Casimir bounds for Mn₇ as a 7-site fragment of the face-centred cubic lattice

Sites 1, 2, 7 are Mn³⁺ (s = 2); sites 3, 4, 5, 6 are Mn⁴⁺ (s = 3/2). H = Σ J Sᵢ·Sⱼ over 12 bonds (model values, cm⁻¹):
J = 60 on 3–7, 4–7, 5–7, 6–7
J = 10 on 1–2, 2–7, 3–5, 4–6
J = −10 on 2–3, 2–4, 2–5, 2–6
Bound E₀, the lowest of its 32,000 energies, by splitting H into solvable pieces.

Bounds are rounded outwards (lower ones down, upper ones up). Gaps, the slack and its shares come from the printed numbers.

If H is a sum of pieces, E₀ is at least the sum of their lowest eigenvalues. S(A) sums the spins on the sites A, so S(A)² = Σ s(s+1) + 2Σ Sᵢ·Sⱼ. Two such spins of sizes a and b, coupled to c (written a ⊗ b → c), have S(A)·S(B) = [c(c+1) − a(a+1) − b(b+1)]/2. Images are under the 8 symmetries generated by (4 6) and (3 4)(5 6).

Minimizing each bond, E₀ ≥ −2×10×2×(2 + 1) − 4×10×(3/2)×2 − 2×10×(3/2)×(3/2 + 1) − 4×60×(3/2)×(2 + 1) = −1395. That would need S₇·S(2…6) = −6 − 4×4.5 = −24, below its minimum −18.

A star is a site with some of its neighbours. A linear program shares the couplings among stars:
  55 S₇·S(3,4,5,6) ≥ −55×2×(6 + 1) = −770
  10 S₂·S(1,7) ≥ −10×2×(4 + 1) = −100
  5 S₃·S(5,7) ≥ −5×(3/2)×(7/2 + 1) = −33.75; likewise S₄·S(6,7), S₅·S(3,7) and S₆·S(4,7)
  −10 S₂·S₃ ≥ −10×2×(3/2) = −30; likewise S₂·S₄, S₂·S₅ and S₂·S₆
Pairs in several pieces get their full J: 2×5 = 10 on 3–5; 55 + 5 = 60 on 3–7 (and pairs equivalent by symmetry). So E₀ ≥ −770 − 100 − 4×33.75 − 4×30 = −1125. No weights do better: ⟨Sᵢ·Sⱼ⟩ = −6 on 1–2; 3 on 2–3, 2–4, 2–5, 2–6; −4 on 2–7; −3.25 on 3–5, 4–6; −3.5 on 3–7, 4–7, 5–7, 6–7 obeys all such inequalities at this energy. But it makes S(3,5,7)² = 13.5 + 2×(−3.25 − 2×3.5) = −7, below its minimum 0.

Adding triangles and tetrahedra:
  50 S₇·S(3,4,5,6) ≥ −50×2×(6 + 1) = −700
  10 S₂·S(1,7) ≥ −10×2×(4 + 1) = −100
  5 S(3,5,7)² ≥ 0; likewise S(4,6,7)²
  −10 S₂·S₃ ≥ −10×2×(3/2) = −30; likewise S₂·S₄, S₂·S₅ and S₂·S₆
Pairs in several pieces get their full J: 50 + 10 = 60 on 3–7 (and pairs equivalent by symmetry). Subtract the squares' s(s+1) terms, 10×6 + 20×3.75 = 135. So E₀ ≥ −700 − 100 − 4×30 − 135 = −1055. Bicliques such as S(2,7)·S(3,4,5,6) gain nothing.

S(A)², S(B)² and S(A)·S(B) commute, so mixed pieces are solvable too, bonded or not:
  10 S₇·S(2…6) ≥ −10×2×(8 + 1) = −180
  50 S₇·S(3,4,5,6) + 5 S(3,4,5,6)² is least at 2 ⊗ 6 → 4: 50×(−14) + 5×42 = −490
  10 S₁·S₂ ≥ −10×2×(2 + 1) = −60
  −10 S₂·S₃ ≥ −10×2×(3/2) = −30; likewise S₂·S₄, S₂·S₅ and S₂·S₆
  −10 S₃·S₄ ≥ −10×(3/2)×(3/2) = −22.5; likewise S₃·S₆, S₄·S₅ and S₅·S₆
Pairs in several pieces get their full J: 10 − 10 = 0 on 3–4; 50 + 10 = 60 on 3–7 (and pairs equivalent by symmetry). Subtract the squares' s(s+1) terms, 20×3.75 = 75. So E₀ ≥ −180 − 490 − 60 − 4×30 − 4×22.5 − 75 = −1015.

Any state's mean energy bounds E₀ from above. A collinear state with 2…6 down frustrates 3–5, 4–6 and gives −4×180 − 2×40 − 4×30 + 2×22.5 = −875. In a coupled state Sᵢ acts as gᵢS(A) (projection theorem), with g = 1 at first. Joining A to B adds the energy K times the product S(A)·S(B), where K = Σ J gᵢgⱼ over the bonds between them:
  Align S(3,4,5,6) to 6: g = 1/4, inner bonds 2×10×2.25 = 45.
  S(3,4,5,6) with S₇, 6 ⊗ 2 → 4: product (20 − 42 − 6)/2 = −14, K = 4×60×(1/4) = 60, energy −840; g scales by (42 − 14)/20 = 7/5 and −2/5.
  S₂ with S(3…7), 2 ⊗ 4 → 6: product (42 − 6 − 20)/2 = 8, K = −4×10×(7/20) + 10×(−2/5) = −18, energy −144; g scales by (6 + 8)/42 = 1/3 and 2/3.
  S₁ with S(2…7), 2 ⊗ 6 → 4: product (20 − 6 − 42)/2 = −14, K = 10×(1/3) = 10/3, energy −140/3.
So E₀ ≤ 45 − 840 − 144 − 140/3 = −2957/3, with S = 4.

method | certified E₀ | relative gap to −993.32
12 bonds | ≥ −1395.00 | 40%
+ 99 stars | ≥ −1125.00 | 13%
+ 10 triangles and tetrahedra | ≥ −1055.00 | 6.2%
+ 15 bicliques | ≥ −1055.00 | 6.2%
11 pieces as above | ≥ −1015.00 | 2.2%
SDP, ⟨O†O⟩ ≥ 0 for O linear in the spins (8 moments, <0.1 s) | ≥ −1373.16 | 38%
SDP, O quadratic (65 moments, <0.1 s) | ≥ −993.45 | 0.013%
collinear | ≤ −875.00 | 12%
coupled | ≤ −985.66 | 0.77%
diagonalization (blocks ≤ 664, 0.4 s) | −993.33 to −993.32 | 0

Uncertified ⟨Sᵢ·Sⱼ⟩, averaged over images, in the ground state (coupled state in brackets): −4.94 (−4.67) on 1–2, 2.90 (2.80) on 2–3, −3.73 (−3.20) on 2–7, 2.25 (2.25) on 3–5, −3.48 (−3.50) on 3–7. The last split's slack, −993.32 + 1015 = 21.68, divides among its pieces by how far their means in that state (from unrounded correlations) exceed their minima:
piece | mean | minimum | share with images
10 S₁·S₂ | −49.4 | −60 | 49%
−10 S₂·S₃ | −28.97 | −30 | 19%
50 S₇·S(3,4,5,6) + 5 S(3,4,5,6)² | −486.4 | −490 | 17%
10 S₇·S(2…6) | −176.6 | −180 | 16%
−10 S₃·S₄ | −22.5 | −22.5 | 0%
Rounding makes the shares total 101%.

Diagonalization finds S = 4 for the ground state. It puts other total spins, led by 5, above −978.16, so at least 15.16 cm⁻¹ higher.